Four estimates tested against bounds for the quantum dimer model on a graph of ten sites and 13 bonds

The bonds ⟨ij⟩ are 1–2, 1–3, 2–4, 3–4, 3–5, 4–6, 4–7, 5–7, 6–8, 6–9, 7–9, 8–10, 9–10. The states are the coverings of all sites by disjoint bonds. Each way of re-pairing two dimers has amplitude −t, and adds v to the energy of the covering that allows it. On which side of the lowest eigenvalue E₀ do the usual estimates from three moments of a state φ fall?
  (a) t = 1; v = 2; φ is built from a configuration of lowest energy
  (b) t = 2; v = 5; φ is spread over all configurations
  (c) t = 3; v = −2; φ is built from a configuration of lowest energy

Bounds are rounded outwards (lower ones down, upper ones up), while estimates and Ritz values are rounded to the nearest. Percentages come from the rounded numbers as printed.

(a) No off-diagonal element is positive, so by Perron–Frobenius some ground state is nonnegative and has every symmetry. The amplitudes are ψ₁ on [1–2 3–4 5–7 6–8 9–10], ψ₂ on [1–2 3–4 5–7 6–9 8–10], ψ₃ on [1–2 3–5 4–6 7–9 8–10], ψ₄ on [1–2 3–5 4–7 6–8 9–10], ψ₅ on [1–2 3–5 4–7 6–9 8–10], ψ₆ on [1–3 2–4 5–7 6–8 9–10], ψ₇ on [1–3 2–4 5–7 6–9 8–10]. On the amplitudes, H acts as
  (Hψ)₁ = 6ψ₁ − ψ₂ − ψ₄ − ψ₆
  (Hψ)₂ = −ψ₁ + 6ψ₂ − ψ₅ − ψ₇
  (Hψ)₃ = 2ψ₃ − ψ₅
  (Hψ)₄ = −ψ₁ + 4ψ₄ − ψ₅
  (Hψ)₅ = −ψ₂ − ψ₃ − ψ₄ + 6ψ₅
  (Hψ)₆ = −ψ₁ + 4ψ₆ − ψ₇
  (Hψ)₇ = −ψ₂ − ψ₆ + 4ψ₇

φ = (0, 0, 1, 0, 0, 0, 0) has Hφ = (0, 0, 2, 0, −1, 0, 0) and H²φ = (0, 1, 5, 1, −8, 0, 0). Its means of H, H² and H³ are 2, 5, 18, so its energy is η = 2, with variance σ² = 1 and third central moment κ = 4. In the span of φ and Hφ, the Ritz values are η + y ± √(y² + σ²) with y = κ/(2σ²), here 4 ± √(4 + 1) ≈ 1.764, 6.236, and φ's squared overlap with the lower state is p = [1 + y/√(y² + σ²)]/2 ≈ 0.947.

For any positive ψ, the lowest level is a weighted average of the entry-by-entry ratios Hψ/ψ, as the overlap of ψ with that nonnegative ground state shows. So the least ratio is a lower bound (Barta), while ⟨H⟩ is an upper bound. ψ = (6, 7, 56, 10, 17, 6, 6) gives Hψ = (13, 13, 95, 17, 29, 12, 11), with ratios of about 2.17, 1.86, 1.70, 1.7, 1.71, 2, 1.83. The least gives E₀ ≥ 95/56 ≥ 1.6964, and ⟨H⟩ = (78 + 91 + 5320 + 170 + 493 + 72 + 66)/(36 + 49 + 3136 + 100 + 289 + 36 + 36) = 3145/1841 ≤ 1.7084.

Hence 1.6964 ≤ E₀ ≤ 1.7084, a gap of 4.1% of the trial energy's depth below the best unsymmetrized configuration (at 2). Numerically (uncertified) E₀ ≈ 1.7052, so the lower bound has 73% of the slack.

Set against that enclosure, the estimates from φ (with the Ritz values and p unrounded) are
  Weinstein, η − σ: 1.000, below E₀
  Temple, η − σ²/(β − η) with the upper Ritz value for β: 1.764, above E₀
  Davidson, which multiplies the lower Ritz value's gain on η by 2 − p: 1.751, above E₀
  connected moments, η − σ⁴/κ: 1.750, above E₀
Temple's formula has returned the lower Ritz value, an upper bound: it needs a β that is at most the second level.

(b) Now
  (Hψ)₁ = 15ψ₁ − 2ψ₂ − 2ψ₄ − 2ψ₆
  (Hψ)₂ = −2ψ₁ + 15ψ₂ − 2ψ₅ − 2ψ₇
  (Hψ)₃ = 5ψ₃ − 2ψ₅
  (Hψ)₄ = −2ψ₁ + 10ψ₄ − 2ψ₅
  (Hψ)₅ = −2ψ₂ − 2ψ₃ − 2ψ₄ + 15ψ₅
  (Hψ)₆ = −2ψ₁ + 10ψ₆ − 2ψ₇
  (Hψ)₇ = −2ψ₂ − 2ψ₆ + 10ψ₇

φ = (1, 1, 1, 1, 1, 1, 1) has Hφ = (9, 9, 3, 6, 9, 6, 6) and H²φ = (93, 87, −3, 24, 99, 30, 30). Its means of H, H² and H³ are 48/7, 360/7, 3006/7, so η = 48/7, with σ² = 216/49 and κ = 5598/343. The Ritz values are 209/24 ± √(96721/28224 + 216/49) ≈ 5.909, 11.507, and p ≈ 0.831.

ψ = (2, 3, 49, 5, 11, 2, 2) gives Hψ = (10, 15, 223, 24, 51, 12, 10), with ratios of about 5, 5, 4.55, 4.8, 4.64, 6, 5. The least gives E₀ ≥ 223/49 ≥ 4.5510, and ⟨H⟩ = (20 + 45 + 10927 + 120 + 561 + 24 + 20)/(4 + 9 + 2401 + 25 + 121 + 4 + 4) ≤ 4.5627.

Hence 4.5510 ≤ E₀ ≤ 4.5627, a gap of 2.7% of the trial energy's depth below the best unsymmetrized configuration (at 5). Numerically E₀ ≈ 4.5608, so the lower bound has 84% of the slack.

Set against that enclosure, the estimates from φ (with the Ritz values and p unrounded) are
  Weinstein: 4.758, above E₀
  Temple: 5.909, above E₀
  Davidson: 5.749, above E₀
  connected moments: 5.667, above E₀
Weinstein's interval η ± σ always holds some level, but here not the lowest.

(c) Now
  (Hψ)₁ = −6ψ₁ − 3ψ₂ − 3ψ₄ − 3ψ₆
  (Hψ)₂ = −3ψ₁ − 6ψ₂ − 3ψ₅ − 3ψ₇
  (Hψ)₃ = −2ψ₃ − 3ψ₅
  (Hψ)₄ = −3ψ₁ − 4ψ₄ − 3ψ₅
  (Hψ)₅ = −3ψ₂ − 3ψ₃ − 3ψ₄ − 6ψ₅
  (Hψ)₆ = −3ψ₁ − 4ψ₆ − 3ψ₇
  (Hψ)₇ = −3ψ₂ − 3ψ₆ − 4ψ₇

φ = (1, 0, 0, 0, 0, 0, 0) has Hφ = (−6, −3, 0, −3, 0, −3, 0) and H²φ = (63, 36, 0, 30, 18, 30, 18). Its means of H, H² and H³ are −6, 63, −666, so η = −6, with σ² = 27 and κ = 36. The Ritz values are −16/3 ± √(4/9 + 27) ≈ −10.572, −0.095, and p ≈ 0.564.

ψ = (51, 55, 13, 33, 45, 27, 28) gives Hψ = (−651, −702, −161, −420, −573, −345, −358), with ratios of about −12.76, −12.76, −12.38, −12.73, −12.73, −12.78, −12.79. The least gives E₀ ≥ −179/14 ≥ −12.7858, and ⟨H⟩ = (−33201 − 38610 − 2093 − 13860 − 25785 − 9315 − 10024)/(2601 + 3025 + 169 + 1089 + 2025 + 729 + 784) ≤ −12.7507.

Hence −12.7858 ≤ E₀ ≤ −12.7507, a gap of 0.52% of the trial energy's depth below the best unsymmetrized configuration (at −6). Numerically E₀ ≈ −12.7511, so the lower bound has 99% of the slack.

Set against that enclosure, the estimates from φ (with the Ritz values and p unrounded) are
  Weinstein: −11.196, above E₀
  Temple: −10.572, above E₀
  Davidson: −12.567, above E₀
  connected moments: −26.250, below E₀